Bounds on ground-state correlations in the t–J model on a chain with four-rings and five sites per cell at n = 2/5

Spin-½ electrons move on an infinite one-dimensional lattice with sites A, B, C, D and E in each cell, and the operators c are projected so that no site is doubly occupied. Each cell's bonds, with the far end's cell offset in brackets, are of two types:
  α: A–B, A–D, A–E, B–C, C–D, C–E
  β: A–C(1)
Coordination numbers are 4 for A and C, and 2 for B, D and E.

  H = Σ_bonds [−t T_ij + J(S_i·S_j − (1/4) n_i n_j)],

with T_ij = Σ_σ (c†_iσ c_jσ + h.c.), n_i = n_i↑ + n_i↓ and S_i the spin at i. Here t = 1 and J = 0.4. There are n = 2/5 electrons per site, or 2 per cell, and e is the ground-state energy per site. What can be proved about ⟨n(A0) n(B0)⟩ and ⟨T(A0,B0)⟩ and about other local means, in any ground state averaged over the translations and point symmetries of H? Sites are named by position, so B1 is site B of cell 1.

Bounds and proved ranges are rounded outwards (lower ends down, upper ends up), and a tiny safety margin can shift even round values. Percentages and ratios come from the printed numbers.

Averaging also over spin rotations changes none of the means bounded here. The state's expectation values (moments) have the given density, and obey four more kinds of constraint. Minimizing and maximizing a mean over all symmetric moments that do so is a semidefinite program, whose dual certifies the range.

Positivity: ⟨O†O⟩ ≥ 0 for every O on one bond, and for all linear combinations of the following. Operators are taken from windows: those of radius 0 to 8, counted in bonds, around the site B0 hold 1, 3, 7, 13, …, 25 and 27 sites. The largest supplies c_i. That of radius 3 supplies S_i; n_i; c†_i c_j; c_i c_j; ñ_i c_j; S_i c_j; S_i S_j. Here a pair i, j is a bond; ñ_i = n_i − 2/3. Adjoints and all spin components are included. Positivity is also imposed for all O on the sites A0 B0 C0 D0 C1. These involve 720 moments and give e ≥ −0.82754.

Energy: a ground state lies below every trial state. Uncorrelated sites, filled at random, have energy −0.0224. A Fermi sea with one fixed spin direction on each site (a net spin of 0.20 per site) gives e ≤ −0.57594. Matrix-product states of bond dimension 16 and 40 give e ≤ −0.82281 and −0.82286. So the moments' energy is held below −0.82286.

Stationarity: ⟨[H, O]⟩ = 0 for every number-conserving O. A search among O of low degree gave 17 independent equations with no new moments, raising the bound to −0.82707. An example follows. We write S_ij = ½ c†_i σ c_j + h.c. (σ being the Pauli matrices).
O = Σ_σ c†_iσ c_jσ − h.c., with i = B0, j = A0, gives after merging equivalent terms
  −2⟨n(A0)⟩ + 2⟨n(B0)⟩ − ⟨T(A0,C0)⟩ + 2⟨T(B0,D0)⟩ + ⟨T(B0,C1)⟩ − 0.1⟨n(A0) T(B0,C0)⟩ + 0.5⟨n(B0) T(A0,C0)⟩ + 0.4⟨S(A0)·S(B0,C0)⟩ − 2⟨S(B0)·S(A0,C0)⟩ − ⟨n(A0) T(B0,D0)⟩ + 0.2⟨n(B0) T(A0,D0)⟩ + 4⟨S(A0)·S(B0,D0)⟩ − 0.8⟨S(B0)·S(A0,D0)⟩ − 0.5⟨n(A0) T(B0,C1)⟩ + 0.1⟨n(C1) T(A0,B0)⟩ + 2⟨S(A0)·S(B0,C1)⟩ − 0.4⟨S(C1)·S(A0,B0)⟩ = 0.
Without stationarity, the moments found at the lowest and highest ⟨n(A0) n(B0)⟩ make it 0.05 and −0.05.

Stability: the state is a ground state of H − μN for some chemical potential μ, so ⟨O†[H − μN, O]⟩ ≥ 0. This is imposed for linear combinations of one-site operators from the window of radius 3. Since μ is unknown, they have to conserve N. For Hermitian O it is the sum rule ⟨[O, [H, O]]⟩ ≥ 0:
  O = n(A0) gives 3⟨T(A0,B0)⟩ + ⟨T(A0,C1)⟩ ≥ 0;
  O = Sᶻ(A0) gives 0.75⟨T(A0,B0)⟩ − 0.8⟨S(A0)·S(B0)⟩ + 0.25⟨T(A0,C1)⟩ − (4/15)⟨S(A0)·S(C1)⟩ ≥ 0.

The table has the proved ranges as constraints are added, and then as some are weakened again.
constraints | ⟨n(A0) n(B0)⟩ | ⟨T(A0,B0)⟩ | seconds
single bonds and energy | 0.0000 to 0.1777 | 0.4479 to 0.8165 | <0.1
positivity and energy | 0.0854 to 0.1065 | 0.5730 to 0.6123 | 7
+ stationarity | 0.0906 to 0.1002 | 0.5857 to 0.6052 | 6
+ stability | 0.0906 to 0.1002 | 0.5857 to 0.6052 | 6
all four, with the mean-field ceiling −0.57594 | 0.0352 to 0.2316 | 0.2927 to 0.6062 | 6
no energy ceiling | 0.0000 to 0.4001 | −0.0001 to 0.6062 | 4
no energy ceiling and no stability | 0.0000 to 0.4001 | −0.6060 to 0.6062 | 5
For ⟨n(A0) n(B0)⟩, stationarity narrows the range by 55%. With no ceiling it is 42 times as wide. For ⟨T(A0,B0)⟩, stationarity narrows the range by 50%. With no ceiling it is 31 times as wide, and there stability cuts 50% of the range.

With all constraints, the proved ranges are these, beside uncertified values.
mean | bonds apart | proved range | best trial state | mean field
⟨n(A0)⟩ | 0 | 0.471 to 0.495 | 0.477 | 0.500
⟨n(B0)⟩ | 0 | 0.336 to 0.353 | 0.348 | 0.334
⟨T(A0,B0)⟩ | 1 | 0.5857 to 0.6052 | 0.5998 | 0.3919
⟨T(A0,C1)⟩ | 1 | 0.241 to 0.363 | 0.281 | 0.528
⟨T(A0,C0)⟩ | 2 | 0.421 to 0.505 | 0.485 | 0.001
⟨T(A0,B1)⟩ | 2 | 0.055 to 0.138 | 0.078 | 0.0002
⟨T(B0,D0)⟩ | 2 | 0.497 to 0.535 | 0.525 | 0.166
⟨S(A0)·S(B0)⟩ | 1 | −0.0657 to −0.0569 | −0.0634 | 0.0321
⟨S(A0)·S(C1)⟩ | 1 | −0.076 to 0.020 | −0.011 | 0.045
⟨S(B0)·S(D0)⟩ | 2 | −0.069 to −0.053 | −0.065 | 0.026
⟨S(A0)·S(B1)⟩ | 2 | −0.021 to 0.011 | −0.002 | 0.042
⟨S(A0)·S(C0)⟩ | 2 | −0.154 to −0.119 | −0.142 | 0.062
⟨n(A0) n(B0)⟩ | 1 | 0.0906 to 0.1002 | 0.0949 | 0.1283
⟨n(A0) n(C1)⟩ | 1 | 0.198 to 0.234 | 0.211 | 0.180
⟨n(B0) n(D0)⟩ | 2 | 0.076 to 0.096 | 0.086 | 0.104
⟨n(A0) n(C0)⟩ | 2 | 0.205 to 0.236 | 0.216 | 0.250

The sign of the spin correlation is antiferromagnetic for ⟨S(A0)·S(B0)⟩, ⟨S(B0)·S(D0)⟩ and ⟨S(A0)·S(C0)⟩, and left open for ⟨S(A0)·S(C1)⟩ and ⟨S(A0)·S(B1)⟩. The ranges prove, for instance, ⟨n(A0)⟩ > ⟨n(B0)⟩, ⟨T(A0,B0)⟩ > ⟨T(A0,C1)⟩, ⟨T(A0,C0)⟩ > ⟨T(A0,B1)⟩ and ⟨T(B0,D0)⟩ > ⟨T(A0,B1)⟩. They exclude the mean-field value of 16 of these means. The energy itself is known to 0.53% of the 0.80046 gained over the uncorrelated sites: −0.82707 ≤ e ≤ −0.82286.